Ground-state phase diagram of the hard-core lattice gas on the two-sublattice honeycomb lattice

The infinite two-sublattice honeycomb lattice consists of the integer points (x, y) with x − y ≡ 1 (type A) or 2 (type B) mod 3, with metric R² = x² + xy + y². Each site has an occupation n = 0 or 1, and H = Σ V nᵢnⱼ − Σ μ nᵢ, counting each pair once, with couplings labelled by symmetry class. No two particles may form a pair of class 1 or 2.

class | R² | example | pairs per site
1 | 1 | (1,0) to (0,1), A–B | 3/2
2 | 3 | (1,0) to (0,2), A–A | 3/2
2′ | 3 | (2,0) to (0,1), B–B | 3/2
3 | 4 | (1,0) to (−1,0), A–B | 3/2

Bound the ground-state energy per site, E₀, for all real V₂′, V₃, μ_A and μ_B.

With spatial averages θ = ⟨n⟩ and P = ⟨nᵢnⱼ⟩, the energy per site is E = −(1/2)μ_A θ_A − (1/2)μ_B θ_B + (3/2)V₂′P₂′ + (3/2)V₃P₃. An inequality that holds in every state of a small cluster can be averaged over all the cluster's symmetry images. That makes it a linear constraint on these moments in any configuration, periodic or not. Below, a, b, c, … are the values on a cluster's sites, in order, and brackets give the classes of their pairs.

On the pair a (−1,0), b (1,0) [types BA; in class 3], L₁ = ⟨b(1−a)⟩ = θ_A − P₃ ≥ 0.
On the right triangle a (−1,0), b (1,0), c (0,1) [types BAB; bc excluded; ac in class 2′; ab in 3], the integer N = b+c−a has ⟨N⟩ = θ_A and ⟨N²⟩ = θ_A + 2θ_B − 2P₂′ − 2P₃, so N(N−1) ≥ 0 gives L₂ = θ_B − P₂′ − P₃ ≥ 0.
On the centred triangle a (1,0), b (−1,1), c (0,1), d (0,2) [types AABA; all pairs excluded], only one particle fits, so L₃ = 1 − 3θ_A − θ_B ≥ 0.
On the centred triangle a (1,−1), b (1,0), c (2,0), d (0,1) [types BABB; ab, bc, bd excluded; ac, ad, cd in 2′], N = a+b+c+d has ⟨N⟩ = θ_A + 3θ_B and ⟨N²⟩ = θ_A + 3θ_B + 6P₂′, so (N−1)(N−2) ≥ 0 gives L₄ = 1 − θ_A − 3θ_B + 3P₂′ ≥ 0.
On a (1,0), b (2,0), c (0,1), d (2,1), e (0,2) [types ABBAA; ab, ac, ad, ae, bd, ce, de excluded; bc in 2′; be, cd in 3], N = a+b+c+d+e has ⟨N⟩ = 3θ_A + 2θ_B and ⟨N²⟩ = 3θ_A + 2θ_B + 2P₂′ + 4P₃, so (N−1)(N−2) ≥ 0 gives L₅ = 1 − 3θ_A − 2θ_B + P₂′ + 2P₃ ≥ 0.
On the regular hexagon a (1,0), b (2,0), c (0,1), d (2,1), e (0,2), f (1,2) [types ABBAAB; ab, ac, ad, ae, bd, ce, de, df, ef excluded; bc, bf, cf in 2′; af, be, cd in 3], N = a+b+c+d+e+f has ⟨N⟩ = 3θ_A + 3θ_B and ⟨N²⟩ = 3θ_A + 3θ_B + 6P₂′ + 6P₃, so (N−1)(N−2) ≥ 0 gives L₆ = 1 − 3θ_A − 3θ_B + 3P₂′ + 3P₃ ≥ 0.

These, with the obvious P₂′ ≥ 0 and P₃ ≥ 0, enclose a polytope with 9 vertices. As E is linear, its least value at a vertex bounds E₀ from below.

vertex | k with Lₖ = 0 | θ_A | θ_B | P₂′ | P₃ | E
I | 1, 2, 3, 5 | 0 | 1 | 1 | 0 | (3V₂′ − μ_B)/2
II | 1, 2 | 0 | 0 | 0 | 0 | 0
III | 2, 3, 5, 6 | 1/3 | 0 | 0 | 0 | −μ_A/6
IV | 1, 4, 5, 6 | 0 | 2/3 | 1/3 | 0 | (3V₂′ − 2μ_B)/6
V | 1, 4, 6 | 0 | 1/3 | 0 | 0 | −μ_B/6
VI | 1, 2, 3, 4 | 1/4 | 1/4 | 0 | 1/4 | (3V₃ − μ_A − μ_B)/8
VII | 3, 4, 6 | 1/4 | 1/4 | 0 | 1/6 | (2V₃ − μ_A − μ_B)/8
VIII | 3, 4, 5, 6 | 1/5 | 2/5 | 2/15 | 2/15 | (2V₂′ + 2V₃ − μ_A − 2μ_B)/10
IX | 1, 3, 4, 5 | 1/7 | 4/7 | 2/7 | 1/7 | (6V₂′ + 3V₃ − μ_A − 4μ_B)/14

Periodic structures realize these:
I: vacancies on type A and particles on type B.
II: the empty lattice.
III: particles only at (1,0), with periods (3,0), (0,3) (6-site √3×√3 cell).
IV: particles only at (2,0), (0,1), with periods (3,0), (0,3) (6-site √3×√3 cell).
V: particles only at (0,1), with periods (3,0), (0,3) (6-site √3×√3 cell).
VI: particles only at (1,0), (1,2), with periods (2,2), (−2,4) (8-site 2×2 cell).
VII: particles only where 4x − y ≡ 1, 11 mod 12 (8-site cell).
VIII: particles only where 4x − y ≡ 1, 8, 14 mod 15 (10-site cell).
IX: particles only where 4x − y ≡ 1, 8, 11, 14, 20 mod 21 (14-site √7×√7 cell).

As all 9 are realized, the bound is always exact. A realized vertex is a ground state wherever no adjacent vertex (in brackets) is lower, for example:
VII: 3μ_B ≥ 6V₃ + μ_A (III), 3μ_A ≥ 6V₃ + μ_B (V), V₃ ≥ 0 (VI), 8V₂′ + μ_A ≥ 2V₃ + 3μ_B (VIII).
VIII: 3μ_B ≥ 3V₂′ + 3V₃ + μ_A (III), 9V₂′ + 3μ_A ≥ 6V₃ + 4μ_B (IV), 2V₃ + 3μ_B ≥ 8V₂′ + μ_A (VII), 16V₂′ + V₃ + 2μ_A ≥ 6μ_B (IX).
IX: 15V₂′ + μ_A ≥ 3V₃ + 3μ_B (I), 3V₂′ + 3μ_A ≥ 9V₃ + 2μ_B (IV), 3V₃ + 3μ_B ≥ 8V₂′ + μ_A (VI), 6μ_B ≥ 16V₂′ + V₃ + 2μ_A (VIII).

The last table starts from the box in which each moment has its own range, and admits the Lₖ by cluster size. It counts the region's vertices and those that a structure realizes. The searches whose results were kept took under 0.01 s, with candidate clusters and inequalities already listed.

inequalities | vertices | realized | relative volume
none | 16 | 2 | 553
up to 2 sites | 12 | 2 | 277
up to 3 sites | 7 | 2 | 69.1
up to 4 sites | 7 | 5 | 1.28
up to 5 sites | 9 | 7 | 1.05
up to 6 sites | 9 | 9 | 1.00